Casimir inequalities for a spin-(½, ½, ½, 5/2) Heisenberg strip with four sites, one pentagon and one hexagon per cell

Each cell n ∈ ℤ has spins aₙ, bₙ, cₙ and dₙ of lengths ½, ½, ½ and 5/2 (ħ = 1), and

H = Σₙ [aₙ·bₙ + aₙ·dₙ + bₙ·aₙ₊₁ + cₙ·bₙ₊₁ + cₙ·cₙ₊₁ + dₙ·cₙ₊₁].

Bound the ground-state energy per cell, e, in exact rationals by adding angular momenta.

Bounds and percentage ranges are rounded outwards (lower ends down, upper ends up), but a fraction's decimal after ≈ is rounded to the nearest. The gap and percentages come from the printed bounds.

Averaged over n, let x = ⟨aₙ·bₙ⟩, y = ⟨aₙ·dₙ⟩, z = ⟨bₙ·aₙ₊₁⟩, u = ⟨cₙ·bₙ₊₁⟩, v = ⟨cₙ·cₙ₊₁⟩ and w = ⟨dₙ·cₙ₊₁⟩, so that e = x + y + z + u + v + w. A block here is two groups of spins, with one coupling inside each and one between them. The pairs in a group of total length A add up to [A(A + 1) − Σs(s + 1)]/2, and groups of lengths A ≥ B have a scalar product in [−B(A + 1), AB]. A block's lowest level is a linear inequality on the means, and a linear program combines these.

Single bonds give x ≥ −3/4, y ≥ −7/4, z ≥ −3/4, u ≥ −3/4, v ≥ −3/4 and w ≥ −7/4, so e ≥ −3/4 − 7/4 − 3/4 − 3/4 − 3/4 − 7/4 = −13/2 = −6.5.

Blocks of three spins:
- a₁·(b₁ + d₁) ≥ −½×(3 + 1), so x + y ≥ −2 (the last optimum had −5/2).
- b₁·(a₁ + a₂) ≥ −½×(1 + 1), so x + z ≥ −1 (was −3/2).
- a₂·(b₁ + d₂) ≥ −½×(3 + 1), so y + z ≥ −2 (was −5/2).
- c₂·(d₁ + b₃) ≥ −½×(3 + 1), so u + w ≥ −2 (was −5/2).
- c₂·(c₁ + c₃) ≥ −½×(1 + 1), so v ≥ −1/2 (was −3/4).
Then e = (1/2)(x + y) + (1/2)(x + z) + (1/2)(y + z) + (u + w) + v ≥ −1 − 1/2 − 1 − 2 − 1/2 = −5. An optimal point is x = −1/2, y = −3/2, z = −1/2, u = −1/2, v = −1/2, w = −3/2.

Blocks of four spins:
- a₂·(b₁ + b₂ + d₂) ≥ −½×(7/2 + 1), so x + y + z ≥ −9/4 (was −5/2).
- c₂·(c₁ + d₁ + b₃) ≥ −½×(7/2 + 1), so u + v + w ≥ −9/4 (was −5/2).
Then e = (x + y + z) + (u + v + w) ≥ −9/4 − 9/4 = −9/2 = −4.5. An optimal point is x = −1/4, y = −7/4, z = −1/4, u = −1/4, v = −1/4, w = −7/4. Such blocks of five or six gain nothing in x, y, z, u, v and w alone.

All two-group blocks of up to six among nine consecutive spins (ordered a₁, b₁, c₁, d₁, a₂, …), with 32 unknowns, give e ≥ −4.3252 from 28 inequalities, a separate certificate that is not printed.

From above, take products of blocks in which two groups at full length are coupled to their least total spin. The projection theorem gives the moments, and a bond between blocks has their product. Periods of 1 and 2 cells were searched.
- Single spins, repeated every cell: point a₁, c₁ up and b₁, d₁ down. Then x = −1/4, y = −5/4, z = −1/4, u = −1/4, v = 1/4 and w = −5/4, so e ≤ −3.
- Pairs, repeated every cell: couple d₁ with c₂ to total spin 2, pointing down, so that ⟨d₁·c₂⟩ = −7/4, ⟨dᶻ₁⟩ = −7/3 and ⟨cᶻ₂⟩ = 1/3; point a₁ up and b₁ down. Then x = −1/4, y = −7/6, z = −1/4, u = −1/6, v = 1/9 and w = −7/4, so e ≤ −125/36 ≈ −3.4722.
- Up to five spins, repeated every two cells: couple d₁ with a₁ + c₂ (spin 1) to total spin 3/2, pointing up, so that, for example, ⟨a₁·d₁⟩ = −7/4, ⟨dᶻ₁⟩ = 21/10 and ⟨aᶻ₁⟩ = −3/10; couple b₁ + b₂ + d₂ (spin 7/2) with a₂ + c₃ (spin 1) to total spin 5/2, pointing up, so that, for example, ⟨b₁·a₂⟩ = −9/28, ⟨a₂·d₂⟩ = −45/28, ⟨bᶻ₁⟩ = 45/98, ⟨dᶻ₂⟩ = 225/98 and ⟨aᶻ₂⟩ = −5/14. Then x = (−27/196 − 9/28)/2 = −45/196, y = (−7/4 − 45/28)/2 = −47/28, z = (−9/28 − 27/196)/2 = −45/196, u = (−225/1372 − 27/196)/2 = −207/1372, v = 3/28 and w = (−7/4 − 45/28)/2 = −47/28, so e ≤ −1324/343 ≈ −3.8601.

Numerically, locally translation-invariant density matrices on 9 spins certify e ≥ −4.166 (1 s for the best cluster tried), and a matrix-product state of bond dimension 32 certifies e ≤ −4.103 (8 s). The gap between the rational bounds −4.3252 (from all two-group blocks) and −1324/343 is 0.465, about 11% of |e| ≈ 4.103. By the numerical bounds, the rational lower bound's own error is 34 to 48% of that gap.

The matrix-product state has x = −0.2716, y = −1.6378, z = −0.2435, u = −0.2619, v = −0.0271 and w = −1.6621 (uncertified). Its excess over −9/2 is the sum of each inequality's slack times its multiplier:

inequality | slack | multiplier | product
x + y + z ≥ −9/4 | 0.0971 | 1 | 0.0971
u + v + w ≥ −9/4 | 0.2989 | 1 | 0.2989

These products, from the rounded means, add up to 0.3960.

With coupling J on the w bonds, e = x + y + z + u + v + Jw. Keep to coupled pairs. Other blocks then matter too:
- c₁·(b₂ + c₂) ≥ −½×(1 + 1), so u + v ≥ −1.

J | optimal x, y, z, u, v, w | e ≥
0 to 1 | −1/4, −7/4, −1/4, −3/4, −1/4, −5/4 | −13/4 − (5/4)J
1 to 4 | −1/4, −7/4, −1/4, −1/4, −1/4, −7/4 | −11/4 − (7/4)J